Rydberg blockade on a square prism with all its sides capped, at detuning Δ = 3

Among 12 atoms, the blockaded pairs are 1–2, 1–4, 1–5, 1–9, 1–12, 2–3, 2–6, 2–9, 2–10, 3–4, 3–7, 3–10, 3–11, 4–8, 4–11, 4–12, 5–6, 5–8, 5–9, 5–12, 6–7, 6–9, 6–10, 7–8, 7–10, 7–11, 8–11, 8–12. No such pair may be doubly excited. In units of half the Rabi frequency, H = −Σ σˣᵢ − Δk on the allowed configurations, where k counts excited atoms and Δ = 3. Bound the lowest energy E₀.

Bounds, including those on Hψ/ψ, ⟨k⟩ and the cliques' levels, are rounded outwards (lower ones down, upper ones up). Widths come from the printed bounds.

Keeping the blockade only inside the cliques {1,2,9}, {3,4,11}, {5,8,12}, {6,7,10} enlarges the space, which can only lower the energy. Each clique is then a superatom whose drive grows as √size, with lowest level −(3 + √(9 + 4×3))/2 > −3.792, so E₀ ≥ −4×3.792 = −15.168.

Off-diagonal elements are ≤ 0, so E₀ ≥ min Hψ/ψ for any ψ > 0 (Barta). The N(k) configurations with k excitations leave at most F(k) atoms free to be excited. Take ψ = 1.26ᵏ. Then Hψ/ψ (last column) is lowest for an excited set that leaves the most free:
k | N | such a set | its free atoms | F | −k/1.26 − 3k − 1.26F ≥
0 | 1 | {} | {1…12} | 12 | −15.12
1 | 12 | {9} | {3,4,7,8,10,11,12} | 7 | −12.62
2 | 38 | {9,10} | {4,8,11,12} | 4 | −12.63
3 | 28 | {1,3,6} | {8} | 1 | −12.65
4 | 3 | {1,3,6,8} | {} | 0 | −15.18
So this ψ gives E₀ ≥ −15.18. From above, ψ = 5.9ᵏ weights the rows by N×34.81ᵏ, mostly k = 3 (21.0%) and k = 4 (78.2%). The unrounded weights give ⟨k⟩ ≥ 3.7737, so E₀ ≤ −(3 + 2/5.9)⟨k⟩ ≤ −12.60.

Now let ψ be any function of k. Barta gives E₀ ≥ −13.55 if every ratio r(k) = ψ(k+1)/ψ(k) has F(k)r(k) ≤ 13.55 − 3k − k/r(k−1). Rounding each down:
  r(0) = 13.55/12 → 1.129
  r(1) = (13.55 − 3 − 1/1.129)/7 → 1.38
  r(2) = (13.55 − 6 − 2/1.38)/4 → 1.525
  r(3) = (13.55 − 9 − 3/1.525)/1 → 2.582
and finally 13.55 − 12 − 4/2.582 ≈ 0.00081 ≥ 0. This is a tridiagonal eigenproblem with squared off-diagonals (k+1)F(k) = 12, 14, 12, 4. Rayleigh's upper bound replaces F(k) by its mean (k+1)N(k+1)/N(k), giving 12, 2²×38/12 ≈ 12.7, 3²×28/38 ≈ 6.63, 4²×3/28 ≈ 1.71.

Barta's and Rayleigh's bounds, each optimized separately, with parameters counted after symmetry and widths relative to the 1.232 that driving provably gains below −12:
  ψ(k), from the two tridiagonal eigenvalues (4 parameters): [−13.5492, −12.7023], 69%
  a factor per excited atom (2 parameters): [−15.1652, −13.1561], 163%
  × a function of k (5 parameters): [−13.5492, −13.1653], 31%
  × a factor per free atom (7 parameters): [−13.3382, −13.2292], 8.8%
  × second-neighbour pair factors (10 parameters): [−13.2436, −13.2294], 1.2%
  eigenvector (all 82 configurations): [−13.2321, −13.2320]

Eigenvectors also give E₀ ≥ −12.3314 at Δ = 2.75 and −14.1469 at 3.25. By concavity in Δ, the ground state's ⟨k⟩ lies between 4(13.232 − 12.3314) = 3.6024 and 4(14.1469 − 13.232) = 3.6596. So a measurement finds one of the 3 maximum independent sets with probability ≥ ⟨k⟩ − 3 ≥ 0.6024 (numerically 0.69).